Order of two Bloch levels at M in a hexagonal lattice with space group P6₃/mcm

A particle in the infinite continuum has H = −∇² + V, with

V = −0.3 C₁ − 0.2 C₂ − 0.4 C₃
C₁ = cos x + cos y + cos(x − y)
C₂ = cos(2x − y) + cos(x − 2y) + cos(x + y)
C₃ = [sin(2x − y) − sin(x − 2y) − sin(x + y)] sin z

The coordinates are the phases bᵢ·r of the cell's reciprocal basis, so ∇² = ∂x² + ∂x∂y + ∂y² + 0.25∂z², with energies in units of ħ²b₁²/2m. Reciprocal vectors G = (h, j, l) have integer entries, and |G|² = h² + hj + j² + 0.25l².

At Bloch vector k = (1/2, 0, 0), sector A is even under (x, y, z) → (−x, −x + y, z), (x, y, −z + π) and (x, x − y, z + π). Sector B is even under (x, y, −z + π) and (x, x − y, z + π), and odd under (−x, −x + y, z). Bound their lowest levels, E_A and E_B, and Δ = E_B − E_A.

Bounds are rounded outwards (lower ones down, upper ones up). Percentages and bounds on Δ come from the printed numbers.

Term by term V ≥ −(0.3×3 + 0.2×3 + 0.4×3) = −2.7, and subdividing the cell proves V ≥ v = −1.51.

Sector A has symmetrized waves of kinetic energy 0.25, 0.75, 1, …, of which 14 are needed.

function | kinetic energy t | mean square
f₁ = cos(x/2) | 0.25 | 1/2
f₂ = cos(x/2 − y) | 0.75 | 1/2
f₃ = sin(x/2 − y) sin z | 1 | 1/4
f₄ = cos(3x/2 − y) + cos(x/2 + y) | 1.75 | 1
f₅ = sin(3x/2 − y) sin z − sin(x/2 + y) sin z | 2 | 1/2
f₆ = cos(3x/2) | 2.25 | 1/2
f₇ = cos(3x/2 − 2y) + cos(x/2 − 2y) | 3.25 | 1
f₈ = sin(3x/2 − 2y) sin z + sin(x/2 − 2y) sin z | 3.5 | 1/2
f₉ = cos(5x/2 − y) + cos(3x/2 + y) | 4.75 | 1
f₁₀ = sin(5x/2 − y) sin z − sin(3x/2 + y) sin z | 5 | 1/2
f₁₁ = cos(5x/2 − 2y) + cos(x/2 + 2y) | 5.25 | 1
f₁₂ = sin(5x/2 − 2y) sin z − sin(x/2 + 2y) sin z | 5.5 | 1/2
f₁₃ = cos(3x/2 − 3y) | 6.75 | 1/2
f₁₄ = sin(3x/2 − 3y) sin z | 7 | 1/4

C₁f₁ = (1/2) f₁ + f₂ + (1/2) f₄ + (1/2) f₆
C₂f₁ = (1/2) f₄ + (1/2) f₇ + (1/2) f₉
C₃f₁ = (1/2) f₅ − (1/2) f₈ + (1/2) f₁₀
Vf₁ = −0.15 f₁ − 0.3 f₂ − 0.25 f₄ − 0.2 f₅ − 0.15 f₆ − 0.1 f₇ + 0.2 f₈ − 0.1 f₉ − 0.2 f₁₀
C₁f₂ = f₁ + (1/2) f₄ + (1/2) f₇
C₂f₂ = (1/2) f₂ + f₆ + (1/2) f₁₁ + (1/2) f₁₃
C₃f₂ = −(1/2) f₃ + (1/2) f₁₂ − (1/2) f₁₄
Vf₂ = −0.3 f₁ − 0.1 f₂ + 0.2 f₃ − 0.15 f₄ − 0.2 f₆ − 0.15 f₇ − 0.1 f₁₁ − 0.2 f₁₂ − 0.1 f₁₃ + 0.2 f₁₄

So f₁ has energy θ = 0.25 − 0.15 = 0.1, and squared couplings (after normalization) w₂ = 0.3² = 0.09, w₄ = 0.25²×2 = 0.125, w₅ = 0.2² = 0.04, w₆ = 0.15² = 0.0225, w₇ = 0.1²×2 = 0.02, w₈ = 0.2² = 0.04, w₉ = 0.1²×2 = 0.02 and w₁₀ = 0.2² = 0.04. Orthogonal to f₁ and f₂, H ≥ t + v ≥ 1 − 1.51 = −0.51. So E = −0.545 is a lower bound if the Schur complement of H − E on f₁ and f₂ is nonnegative. Each other function lowers that by at most the product of its couplings over t + v − E, which leaves 1/2 × [[a, b], [b, c]], with
a = 0.645 − 0.125/0.785 − 0.04/1.035 − 0.0225/1.285 − 0.02/2.285 − 0.04/2.535 − 0.02/3.785 − 0.04/4.035 ≥ 0.3898
c = 1.195 − 0.02/0.035 − 0.045/0.785 − 0.04/1.285 − 0.045/2.285 − 0.02/4.285 − 0.04/4.535 − 0.01/5.785 − 0.02/6.035 ≥ 0.4968
|b| = |−0.3 − 0.075/0.785 − 0.03/1.285 − 0.03/2.285| ≤ 0.4321
As a > 0 and ac ≥ b², E_A ≥ −0.545. From above, f₁ + u f₂ has energy (0.1 − 0.6 u + 0.65 u²)/(1 + u²), and u = 0.44 gives E_A ≤ −0.031.

Sector B starts at t = 0.25, 1.25, 1.75, …, of which 20 are needed.

function | t | mean square
g₁ = sin(x/2) | 0.25 | 1/2
g₂ = sin(x/2) cos 2z | 1.25 | 1/4
g₃ = sin(3x/2 − y) + sin(x/2 + y) | 1.75 | 1
g₄ = cos(3x/2 − y) sin z − cos(x/2 + y) sin z | 2 | 1/2
g₅ = sin(3x/2) | 2.25 | 1/2
g₆ = sin(3x/2 − y) cos 2z + sin(x/2 + y) cos 2z | 2.75 | 1/2
g₇ = sin(3x/2 − 2y) − sin(x/2 − 2y) | 3.25 | 1
g₈ = cos(3x/2 − 2y) sin z − cos(x/2 − 2y) sin z | 3.5 | 1/2
g₉ = sin(3x/2 − 2y) cos 2z − sin(x/2 − 2y) cos 2z | 4.25 | 1/2
g₁₀ = sin(5x/2 − y) + sin(3x/2 + y) | 4.75 | 1
g₁₁ = cos(5x/2 − y) sin z − cos(3x/2 + y) sin z | 5 | 1/2
g₁₂ = cos(5x/2 − 2y) sin z − cos(x/2 + 2y) sin z | 5.5 | 1/2
g₁₃ = sin(5x/2) | 6.25 | 1/2
g₁₄ = sin(5x/2) cos 2z | 7.25 | 1/4
g₁₅ = sin(5x/2 − 3y) − sin(x/2 − 3y) | 7.75 | 1
g₁₆ = cos(5x/2 − 3y) sin z − cos(x/2 − 3y) sin z | 8 | 1/2
g₁₇ = sin(5x/2 − 3y) cos 2z − sin(x/2 − 3y) cos 2z | 8.75 | 1/2
g₁₈ = sin(7x/2 − 2y) + sin(3x/2 + 2y) | 9.25 | 1
g₁₉ = cos(7x/2 − 2y) sin z − cos(3x/2 + 2y) sin z | 9.5 | 1/2
g₂₀ = sin(7x/2 − 2y) cos 2z + sin(3x/2 + 2y) cos 2z | 10.25 | 1/2

C₁g₁ = −(1/2) g₁ + (1/2) g₃ + (1/2) g₅
C₂g₁ = −(1/2) g₃ + (1/2) g₇ + (1/2) g₁₀
C₃g₁ = (1/2) g₄ + (1/2) g₈ − (1/2) g₁₁
Vg₁ = 0.15 g₁ − 0.05 g₃ − 0.2 g₄ − 0.15 g₅ − 0.1 g₇ − 0.2 g₈ − 0.1 g₁₀ + 0.2 g₁₁
C₁g₄ = (1/2) g₈ + (1/2) g₁₁ + (1/2) g₁₂
C₂g₄ = −(1/2) g₄ − (1/2) g₈ + (1/2) g₁₆ + (1/2) g₁₉
C₃g₄ = (1/2) g₁ − (1/2) g₂ + (1/4) g₃ − (1/4) g₆ − (1/4) g₇ + (1/4) g₉ − (1/2) g₁₃ + (1/2) g₁₄ − (1/4) g₁₅ + (1/4) g₁₇ + (1/4) g₁₈ − (1/4) g₂₀
Vg₄ = −0.2 g₁ + 0.2 g₂ − 0.1 g₃ + 0.1 g₄ + 0.1 g₆ + 0.1 g₇ − 0.05 g₈ − 0.1 g₉ − 0.15 g₁₁ − 0.15 g₁₂ + 0.2 g₁₃ − 0.2 g₁₄ + 0.1 g₁₅ − 0.1 g₁₆ − 0.1 g₁₇ − 0.1 g₁₈ − 0.1 g₁₉ + 0.1 g₂₀

Here θ = 0.25 + 0.15 = 0.4, and w₃ = 0.05²×2 = 0.005, w₄ = 0.2² = 0.04, w₅ = 0.15² = 0.0225, w₇ = 0.1²×2 = 0.02, w₈ = 0.2² = 0.04, w₁₀ = 0.1²×2 = 0.02 and w₁₁ = 0.2² = 0.04. Keeping g₁ and g₄, with E = −0.27 below 1.25 − 1.51:
a = 0.67 − 0.005/0.51 − 0.0225/1.01 − 0.02/2.01 − 0.04/2.26 − 0.02/3.51 − 0.04/3.76 ≥ 0.5939
c = 2.37 − 0.02/0.01 − 0.02/0.51 − 0.01/1.51 − 0.02/2.01 − 0.0025/2.26 − 0.01/3.01 − 0.0225/3.76 − 0.0225/4.26 − 0.04/5.01 − 0.02/6.01 − 0.02/6.51 − 0.01/6.76 − 0.01/7.51 − 0.02/8.01 − 0.01/8.26 − 0.01/9.01 ≥ 0.2765
|b| = |−0.2 − 0.01/0.51 + 0.02/2.01 − 0.01/2.26 + 0.03/3.76| ≤ 0.2062
As a > 0 and ac ≥ b², E_B ≥ −0.27. From above, g₁ + u g₄ has energy (0.4 − 0.4 u + 2.1 u²)/(1 + u²), and u = 0.12 gives E_B ≤ 0.377.

So far −0.239 ≤ Δ ≤ 0.922, which leaves the order open. Now let P project on a sector's n functions of least kinetic energy, listed above or not. Ritz's upper bound ignores the rest. Schur's lower bound keeps the couplings to them, but lowers V to −1.51 among them. Aronszajn's lowers W = V + 1.51 ≥ 0 to WP(PWP)⁻¹PW, and also bounds the second level, which Temple's inequality needs.

sector | n | Ritz (upper) | Schur | Aronszajn | Temple | (upper − best lower)/splitting | time
A | 1 | 0.10 | −0.88 | −0.80 | no bound | 169% | 4 ms
A | 3 | −0.03 | −0.42 | −0.34 | no bound | 58% | 4 ms
A | 7 | −0.13 | −0.28 | −0.25 | −0.44 | 23% | 5 ms
A | 16 | −0.189 | −0.216 | −0.214 | −0.304 | 4.7% | 5 ms
A | 36 | −0.20788 | −0.20860 | −0.20858 | −0.21462 | 0.13% | 8 ms
A | 80 | −0.208481 | −0.208493 | −0.208493 | −0.208675 | 0.0023% | 18 ms
A | 178 | −0.20849178 | −0.20849180 | −0.20849181 | −0.20849227 | 3.8×10⁻⁶% | 65 ms
B | 1 | 0.40 | −0.27 | −0.27 | no bound | 126% | 4 ms
B | 3 | 0.40 | 0.14 | 0.18 | −0.64 | 41% | 4 ms
B | 8 | 0.352 | 0.300 | 0.303 | 0.227 | 9.2% | 4 ms
B | 19 | 0.32386 | 0.32311 | 0.32312 | 0.31843 | 0.14% | 5 ms
B | 44 | 0.323296 | 0.323236 | 0.323237 | 0.322647 | 0.011% | 9 ms
B | 98 | 0.32324511 | 0.32324466 | 0.32324466 | 0.32323691 | 8.5×10⁻⁵% | 25 ms

Hence 0.53173644 ≤ Δ ≤ 0.53173691, and A is lower. Among all the levels at this k (uncertified), E_A is band 1 and E_B is band 4.

First-order perturbation theory gives Δ = 0.3. Second order gives 0.1 − 0.09/0.5 − 0.125/1.5 − 0.04/1.75 − 0.0225/2 − 0.02/3 − 0.04/3.25 − 0.02/4.5 − 0.04/4.75 ≈ −0.2293 for A, which is provably too low, by about 3.9% of |Δ|. For B it gives 0.4 − 0.005/1.5 − 0.04/1.75 − 0.0225/2 − 0.02/3 − 0.04/3.25 − 0.02/4.5 − 0.04/4.75 ≈ 0.3307, which is provably too high, by about 1.4% of |Δ|.

Against E_B ≈ 0.3232, at n = 8 the Ritz value, 0.3511, is 0.0279 too high and the Schur bound, 0.3006, is 0.0226 too low. The omitted part of the state has mean kinetic energy 4.1 and mean potential 0.2 (uncertified), where the bound assumes −1.51. Giving every omitted function the least of their kinetic energies, 3.5, makes the Schur bound 0.2819, which multiplies its error by 1.8. Using the floor −2.7 instead makes the Schur bound 0.2273, which multiplies its error by 4.2.